Zero-point energy of CaOH with the exact kinetic energy

In CaOH, let ρ₁ and ρ₂ be the vectors from the central O to Ca and H, in units of 1.98 and 0.954 Å, and θ the angle between them. Put uᵢ = 1/|ρᵢ|, zᵢ = 1 − uᵢ and d = cos θ + 1. With the commonest isotopes and the centre of mass removed, in cm⁻¹,

H = −0.1076∇₁² − 18.38∇₂² − (0.5185∇₁ + 1.076∇₂)² + V₁ + V₂ + (0.1076u₁² + 18.38u₂²)(165d − 29d²) + W,
V₁ = 274000z₁² − 669000z₁³ + 2×10⁸ z₁⁶,
V₂ = 198000z₂² − 33000z₂³ + 20000z₂⁶,
W = 3600z₁z₂.

The potential was fitted to B3LYP/def2-TZVPP gradients near equilibrium, except for the sixth powers, which were added to keep each Vᵢ above most of its quadratic term. The rounded numbers define H. Bound the lowest of its levels E₀ ≤ E₁ ≤ … with zero angular momentum. All claims are about this model, not about experiment.

Bounds, including any figure marked "at least", are rounded outwards (lower ones down, upper ones up), and the coefficients of inequalities in the safe direction. Gaps and percentages come from the printed bounds.

Three steps lead to a solvable operator below H. The term with the sum of gradients is the central O atom's kinetic energy, which is nonnegative and is dropped. By Sturm's theorem V₁ ≥ 226000z₁² and V₂ ≥ 179000z₂². And completing squares, 3600z₁z₂ ≥ −6900z₁² − 470z₂².

At zero angular momentum ψ depends only on the lengths ρᵢ and on c = cos θ, and on ρ₁ρ₂ψ each −∇ᵢ² acts as −∂²/∂ρᵢ² + uᵢ²L², with L² = −∂_c(1 − c²)∂_c. What is left therefore separates, since both bonds see the same angular operator L² + 165d − 29d². Its lowest levels λ are at least 17.48 and 51.69, as found in Legendre polynomials with the potential among high degrees replaced by its minimum.

Each bond is then a Kratzer problem k(−∂²/∂ρ² + λu²) + Dz², with levels D(1 − g/n²) for g = D/k and n = v + ½ + √(g + λ + ¼), v = 0, 1, …. For O–Ca, k = 0.1076 and D = 226000 − 6900 = 219100, so g ≈ 2036250 and the lowest has n − √g ≈ 0.506212 and an energy of at least 155.36. For O–H, k = 18.38 and D = 179000 − 470 = 178530, so g ≈ 9713.28 and the lowest has n − √g ≈ 0.589908 and an energy of at least 2118.15. Adding the two bonds' energies at the same λ, for quanta (v₁, v₂, angular), gives E₀ ≥ 2273.51 from (0, 0, 0), E₁ ≥ 2579.95 from (1, 0, 0), E₂ ≥ 2885.74 from (2, 0, 0) and E₃ ≥ 2892.09 from (0, 0, 1) (100 ms).

That bound on E₀ is 333 under the best upper bound below, or 13% of E₀. In the best trial state below (uncertified), the central atom's kinetic energy accounts for 182 of it, the lowered stretching curves for 117 and the cross terms for 6; the other 28 is gained by relaxing the state.

Temple's inequality needs a bound on E₁ above E₀ ≈ 2606.4, and 2579.95 is below it. Call the separable operator H₀. The levels of H₀ + t(H − H₀) rise with t, so a lower bound at one t holds at all larger t, and for H. If at some t a level's Ritz value is under the known bound on the next, Lehmann's method bounds that level and all lower ones from below. Starting from the separable state (2, 0, 0), with 520 functions (23 s):

t | known | Ritz value of the level beneath, at this t | new bounds
0.4 | E₂ ≥ 2885.74 | 2865.1 | E₁ ≥ 2865.1

Now take ρ₁^854.8 exp(−853ρ₁) ρ₂^101.3 exp(−101ρ₂) (1 − cos θ)^18 times a polynomial in ρ₁, ρ₂ and cos θ. All integrals are rational multiples of its norm (3.2 s). The Ritz energy ε is an upper bound, and with E₁ ≥ 2865.1 and the variance σ², Temple's lower bound is ε − σ²/(2865.1 − ε), provided that the denominator is positive.

degree | functions | ε | σ² | Temple's bound | gap/E₀
0 | 1 | 2616 | 30110 | 2495 | 4.6%
2 | 10 | 2606.8 | 1439 | 2601.1 | 0.22%
4 | 35 | 2606.38 | 46.06 | 2606.19 | 0.0073%
6 | 84 | 2606.3658 | 0.7046 | 2606.3629 | 0.00011%
8 | 165 | 2606.36562 | 0.02206 | 2606.36553 | 3.5×10⁻⁶%
10 | 286 | 2606.36562 | 0.001777 | 2606.36560 | 7.7×10⁻⁷%

So 2606.36560 ≤ E₀ ≤ 2606.36562 for CaOH. The harmonic frequencies of this H are 3934.9, 628.4, 358.2 and 358.2, and half their sum, 2639.85, is too high by at least 33. The best state has ⟨z₁⟩ = 0.00321, ⟨z₂⟩ = 0.0127 and ⟨d⟩ = 0.060, uncertified.

Gaps and ratios use the printed bounds unless stated. Intermediate decimals and uncertified values are each rounded from full precision, but the half sum and the gain from relaxing use the printed ones. The final lower bound is the row of degree 10.